Building the Kantorovich potential of four electrons on 11 sites of a face-centred cubic lattice

A finite lattice model has four electrons, at most one per site. With coordinates in units of 1/√2, the sites are A (5,2,0), B (0,0,1), C (2,0,1), D (1,1,1), E (5,1,1), F (2,2,1), G (4,2,1), H (2,1,2), J (1,2,2), K (3,2,2), L (1,1,3). The Coulomb pair energy 36/r is rounded to w = 36, 25, 21, 18, 16, 14, 13, 12, 11, 10, 9 at squared distances r² = 1, 2, 3, 4, 5, 7, 8, 9, 10, 13, 15. The mean occupations are ρ = A 0.1, B 0.4, C 0.7, D 0.8, E 0.2, F 0.4, G 0.2, H 0.4, J 0.3, K 0.2, L 0.3. A plan is a mixture of configurations (lists of occupied sites) with these means, and V is the least mean repulsion of any plan. No quantum state with these occupations has less.

The pair energies are
  B  C  D  E  F  G  H  J  K  L
A 9 14 12 36 16 36 14 11 18 10
B   25 36 10 18 11 21 21 14 21
C      36 16 25 18 36 21 21 21
D         13 36 16 36 36 21 25
E            16 36 16 12 21 11
F               25 36 36 36 21
G                  21 16 36 14
H                     36 36 36
J                        25 36
K                           21

Given any potential u on the sites, call a configuration's repulsion minus its sum of u its net energy. If c is the lowest of the 330 net energies, averaging gives V ≥ c + Σ u_i ρ_i. Start from the Fermi–Amaldi potential, 3/4 of Σ_{j≠i} w_ij ρ_j, rounded: u = A 44, B 62, C 66, D 73, E 45, F 77, G 56, H 86, J 77, K 70, L 65. The lowest is ABHJ, with c = 112 − 44 − 62 − 86 − 77 = −157, so V ≥ −157 + 275.8 = 118.8.

If every lowest configuration has at most k electrons in a set S, but ρ(S) > k, raising u on S by δ gains δ(ρ(S) − k), until a fuller configuration ties. Each step scans many sets for an S with a large gain. It lists the configurations that are lowest, then one that ties with them soonest and its present net energy.
1. S = CDH has ρ = 1.9 but gets 1 from ABHJ. ACHJ has 2 there, at 132 − 44 − 66 − 86 − 77 = −141, so δ = 16. Now u = (44, 62, 82, 89, 45, 77, 56, 102, 77, 70, 65), c = −173, V ≥ 133.2.
2. S = BCDFJL has ρ = 2.9 but gets 2 from ABHJ, ACHJ. BCGJ has 3 there, at 112 − 62 − 82 − 56 − 77 = −165, so δ = 8. Now u = (44, 70, 90, 97, 45, 85, 56, 102, 85, 70, 73), c = −189, V ≥ 140.4.
3. S = DE has ρ = 1 but gets none from ABHJ, ACHJ, BCGJ. ACDJ has 1 there, at 130 − 44 − 90 − 97 − 85 = −186, so δ = 3. Now u = (44, 70, 90, 100, 48, 85, 56, 102, 85, 70, 73), c = −189, V ≥ 143.4.
4. S = DF has ρ = 1.2 but gets at most 1 from ABHJ, ACDJ, ACDL, ACHJ, BCGJ, BEHJ, CDEJ, CDEL, CDGL. CDFL has 2 there, at 164 − 90 − 100 − 85 − 73 = −184, so δ = 5. Now u = (44, 70, 90, 105, 48, 90, 56, 102, 85, 70, 73), c = −194, V ≥ 144.4.
5. S = BCHK has ρ = 1.7 but gets at most 1 from ACDJ, ACDL, CDEJ, CDEL, CDFL, CDGL, DEFL. ABDH has 2 there, at 128 − 44 − 70 − 105 − 102 = −193, so δ = 1. Now u = (44, 71, 91, 105, 48, 90, 56, 103, 85, 71, 73), c = −195, V ≥ 145.1.
6. S = BCDFGHJK has ρ = 3.4 but gets at most 3 from ABDH, ACDH, ACDJ, ACDL, BDEH, BEFH, CDEJ, CDEL, CDFL, CDGL, CDKL. BCFH has 4 there, at 161 − 71 − 91 − 90 − 103 = −194, so δ = 1. Now u = (44, 72, 92, 106, 48, 91, 57, 104, 86, 72, 73), c = −198, V ≥ 145.5.
7. S = BDFJK has ρ = 2.1 but gets at most 2 from ABDH, ACDH, ACDJ, BCFH, BDEH, BDGH, BEFH, CDEJ, CDFL, CDGJ, CDGL, CDKL. CDJK has 3 there, at 160 − 92 − 106 − 86 − 72 = −196, so δ = 2. Now u = (44, 74, 92, 108, 48, 93, 57, 104, 88, 74, 73), c = −202, V ≥ 145.7.

The lowest configurations can now be mixed into ρ, and such a plan attains the bound:
probability | configuration | repulsion | sum of u
0.2 | CDFL | 36 + 25 + 21 + 36 + 25 + 21 = 164 | 366
0.2 | CDGJ | 36 + 18 + 21 + 16 + 36 + 16 = 143 | 345
0.1 | ABDH | 9 + 12 + 14 + 36 + 21 + 36 = 128 | 330
0.1 | BCFH | 25 + 18 + 21 + 25 + 36 + 36 = 161 | 363
0.1 | BDEH | 36 + 10 + 21 + 13 + 36 + 16 = 132 | 334
0.1 | BEFH | 10 + 18 + 21 + 16 + 16 + 36 = 117 | 319
0.1 | CDJK | 36 + 21 + 21 + 36 + 21 + 25 = 160 | 362
0.1 | CDKL | 36 + 21 + 21 + 21 + 25 + 21 = 145 | 347
Hence V = 0.2·164 + 0.2·143 + 0.1·128 + 0.1·161 + 0.1·132 + 0.1·117 + 0.1·160 + 0.1·145 = 145.7, which is 38.41 below the mean field, Σ_{i<j} w_ij ρ_i ρ_j = 184.11. Relative to that 38.41, the gap was 70% initially, 14% after step 2, 3.4% after step 4 and 0.52% after step 6.